From density inequalities to an energy bound: Cu¹⁶⁺

Cu¹⁶⁺ (aluminium-like copper) has 13 electrons and a fixed nucleus, with H = Σᵢ(−½∇ᵢ² − 29/rᵢ) + W (continuum, nonrelativistic, atomic units), where W sums 1/rᵢⱼ over 78 pairs. A state with density ρ has kinetic energy T ≥ K∫ρ^(5/3) with K = 2.235 (Lieb–Thirring, with Frank, Hundertmark, Jex and Nam's constant), and ⟨W⟩ ≥ D(ρ) − C∫ρ^(4/3) with C = 1.68 (Lieb–Oxford), where D is the Hartree energy. Use them to bound Cu¹⁶⁺'s lowest energy E.

Bounds are rounded outwards (lower ones down, upper ones up). Gaps and percentages come from the printed numbers.

The Hartree–Fock determinant [Ne] 3s² 3p ²P° gives E ≤ −1510.8. It has T = 1510.8 against K∫ρ^(5/3) = 1094.8, and a repulsion 49.2 below its Hartree energy against the allowance C∫ρ^(4/3) = 103.2 (ρ spherically averaged). So Lieb–Thirring gives away 416.0, or 28% of T, and Lieb–Oxford 54.0.

Without W, Lieb–Thirring gives E ≥ −1.471 × 29² × 13^(1/3) ≥ −2909, where the exact shells give −29²(2/2 + 8/8 + 3/18) ≥ −1822.2. To keep W, use D(ρ) ≥ ∫Vρ − D(σ), which drops D(ρ − σ) ≥ 0. Here σ is a sum of Gaussians of charges q and radii a, with the potential V = Σq erf(r/a)/r. Then E ≥ 13μ − D(σ) + ∫min[Kρ^(5/3) − Cρ^(4/3) − (29/r − V + μ)ρ], minimized over ρ at each point. With (q, a) = (0.14, 0.0051), (0.92, 0.024), (3.2, 0.076), (8.7, 0.2) and μ = −33, E ≥ −2552. That is still 729.8 below the bare shells.

Instead, apply Lieb–Thirring only to a share ε of T, just to tame the concave term, and keep the rest exact. As f(ρ) = εKρ^(5/3) − Cρ^(4/3) ≥ −C²ρ/(4εK), that costs about εT + 13C²/(4εK) = 1510.8ε + 4.10/ε, which suggests ε ≈ 0.052. The full bound is best at ε = 0.05, which leaves 13 electrons in h = −0.475∇² − 29/r + V − C²/(0.2K), a shift of about 6.31. Then (q, a) = (1.4, 0.032), (7, 0.15), (4.5, 0.44) gives D(σ) ≤ 337.79 (the unrounded sum of self-energies near 24.4, 130, 18.4 and cross terms near 72.1, 16.1, 76.5) and, per electron, the lower bounds 1s² −357.16, 2s² −64.88, 2p⁶ −59.95, 3s² −27.12, 3p −25.59, so E ≥ −1283.61 − 337.79 ≥ −1621.4.

A better line under f is a tangent to its convex envelope g, taken at the local value of σ: f(ρ) ≥ g(σ) + g′(σ)(ρ − σ). For ε = 0.066, g = f above ρ = (C/(2εK))³ = 185, where the determinant has about 3.2 electrons. Now h = −0.467∇² − 29/r + V + g′(σ), with (q, a) = (0.2, 0.016), (1.3, 0.038), (7, 0.15), (4.5, 0.45). The tables give its terms at a few radii (adding V's parts as rounded), and then its filled levels beside the unscreened ones.

r | σ | V | g′(σ)
0.05 | 1100 | 4.0 + 24.4 + 50.8 + 11.2 = 90.4 | 3.07
0.1 | 251 | 2.0 + 13.0 + 45.8 + 11.1 = 71.9 | −4.35
0.2 | 70.2 | 1.0 + 6.5 + 32.9 + 10.6 = 51.0 | −4.78
0.5 | 2.59 | 0.4 + 2.6 + 14.0 + 8.0 = 25.0 | −4.78
1 | 0.0636 | 0.2 + 1.3 + 7.0 + 4.5 = 13.0 | −4.78

subshell | electrons | −29²/(1.868n²) | determinant's orbital energy | level ≥
1s | 2 | −450 | −350 | −344.94
2s | 2 | −113 | −61.6 | −63.11
2p | 6 | −113 | −56.5 | −58.96
3s | 2 | −50.0 | −21.6 | −25.60
3p | 1 | −50.0 | −20.2 | −24.23

With D(σ) ≤ 342.77 (the unrounded sum of self-energies near 0.997, 17.7, 130, 18.0 and cross terms near 7.12, 10.5, 2.26, 66.4, 14.6, 74.9) and ∫[σg′(σ) − g(σ)] ≤ 20.31, E ≥ −1245.29 − 342.77 − 20.31 ≥ −1608.4. Other shares, with σ refitted, give:

ε | constant shift: E ≥ | tangent: E ≥ | gain
0.02 | −1697.4 | −1697.3 | 0.1
0.03 | −1644.4 | −1643.1 | 1.3
0.1 | −1665.9 | −1615.8 | 50.1
0.3 | −2102.8 | −1710.6 | 392.2

Evaluating each step in the determinant splits the gap (uncertified):

step | constant, ε = 0.05 | tangent, ε = 0.066
Lieb–Oxford | 54.0 | 54.0
Lieb–Thirring on εT | 20.8 | 27.5
replacing f by a line | 33.6 | 14.3
D(ρ − σ) | 0.1 | 0.2
the rest (orbital relaxation, mesh and rounding) | 2.1 | 1.6

The pointwise, constant and tangent bounds miss the determinant by 69%, 7.3% and 6.5% of its energy. In the last, Lieb–Oxford causes 55% of the gap. The bound −1608.4 closes 69% of the bare shells' gap. Onsager's smearing, which needs no share of T, gives the best bound, E ≥ −1553.5. The pointwise, constant and tangent bounds took 0.4, 0.5 and 3 seconds, but the constant one started from the σ of Onsager's bound, which took 1.